The transverse-field Ising model on an 11-site fragment of the honeycomb lattice, at Γ = 3

With Pauli matrices on 11 sites, H = C − Γ Σ Xᵢ and C = Σ J ZᵢZⱼ over 11 bonds:
J = 1 on 1–3, 2–5, 3–4, 3–6, 4–7, 5–6, 5–8, 6–9, 7–10, 9–10, 9–11
Bound the lowest energy E₀.

Bounds are rounded outwards (lower ones down, upper ones up), and the values g(b) are rounded down before they are summed. Errors come from the printed bounds.

C is least, −11, in 2 configurations, such as {3,5,7,9} down. So −11 − 11×3 = −44 ≤ E₀ ≤ −33, the energy with every X = 1. Give each site half of its bonds' energy, of size at most ½Σ|J|. Xᵢ anticommutes with that, so E₀ ≥ −4×√(3² + 0.5²) − 3×√(3² + 1²) − 4×√(3² + 1.5²) ≥ −35.069.

No off-diagonal element is positive, so E₀ ≥ min Hψ/ψ over configurations, for any ψ > 0 (Barta). Take ψ = r^(C/2) with r = 0.85. If flipping site i raises C by 2bᵢ, then Hψ/ψ = Σ g(bᵢ) with g(b) = −b/2 − 3×0.85ᵇ, which is at least −3.343 at b = 3, −3.168 at 2, −3.05 at 1, −3 at 0, −3.03 at −1, −3.153 at −2, −3.385 at −3. The worst configuration at each value of C:
C | configurations | down spins of the worst | Hψ/ψ
−11 | 2 | {3,5,7,9} | 4g(3) + 3g(2) + 4g(1) ≥ −35.076
−9 | 10 | {1,3,5,7,9} | 3g(3) + 3g(2) + 4g(1) + g(−1) ≥ −34.763
−7 | 50 | {3,5,9} | 4g(3) + 4g(1) + 2g(0) + g(−2) ≥ −34.725
−5 | 170 | {3,7,9} | 2g(3) + 3g(2) + 3g(1) + 2g(−1) + g(−3) ≥ −34.785
−3 | 340 | {1,3,7,9} | g(3) + 3g(2) + 3g(1) + 3g(−1) + g(−3) ≥ −34.472
−1 | 452 | {3,5} | 2g(3) + 4g(1) + g(0) + g(−1) + 2g(−2) + g(−3) ≥ −34.607
1 | 452 | {3,7} | g(3) + 2g(2) + g(1) + g(0) + 4g(−1) + 2g(−3) ≥ −34.619
3 | 340 | {2,7,8} | g(2) + 3g(1) + 2g(0) + 2g(−1) + 3g(−3) ≥ −34.533
5 | 170 | {5} | g(3) + 2g(1) + 3g(−1) + 3g(−2) + 2g(−3) ≥ −34.762
7 | 50 | {7} | g(2) + 2g(0) + 4g(−1) + 4g(−3) ≥ −34.828
9 | 10 | {1} | g(1) + 4g(−1) + 3g(−2) + 3g(−3) ≥ −34.784
11 | 2 | {} | 4g(−1) + 3g(−2) + 4g(−3) ≥ −35.119
So Barta's bound is E₀ ≥ −35.119.

The eigenvector certifies −33.92924 ≤ E₀ ≤ −33.92923. It has mean X ≈ 0.97, and weight ≈ 0.0066 on the 2 minima of C. Optimized Barta and Rayleigh bounds, with sizes counted after symmetry, and errors from that upper end relative to the 0.92923 that it gains below −33:
  log ψ ∝ C (1 parameter): −35.086 (124%) and −33.9193 (1.1%)
  a weight per bond (6 parameters): −35.014 (117%) and −33.9194 (1.1%)
  + ZᵢZⱼ at distance 2 (15 parameters, 0.2 s): −34.115 (20%) and −33.92877 (0.050%)
  + all ZᵢZⱼ (28 parameters, 0.2 s): −33.986 (6.1%) and −33.92918 (<0.01%)
  + any function of each bᵢ (31 parameters, 0.3 s): −33.948 (2.0%) and −33.92922 (<0.01%)
Minimizing ⟨H⟩ subject only to ⟨O†O⟩ ≥ 0 needs no enumeration. It gives −33.949 (2.1%; 91 moments) with O spanned by 1 and single Paulis, −33.949 (2.1%; 151 moments) with bond ZZ too and −33.92945 (0.024%; 689 moments, 0.5 s) with all bond strings.

The two simple lower bounds at other fields, each retuned:
Γ | anticommutation ≥ | r | Barta ≥ | E₀ ≤
0.25 | −11.42 | 0.402 | −11.59 | −11.21
1 | −15.93 | 0.658 | −16.08 | −14.33
10 | −110.65 | 0.9514 | −110.66 | −110.27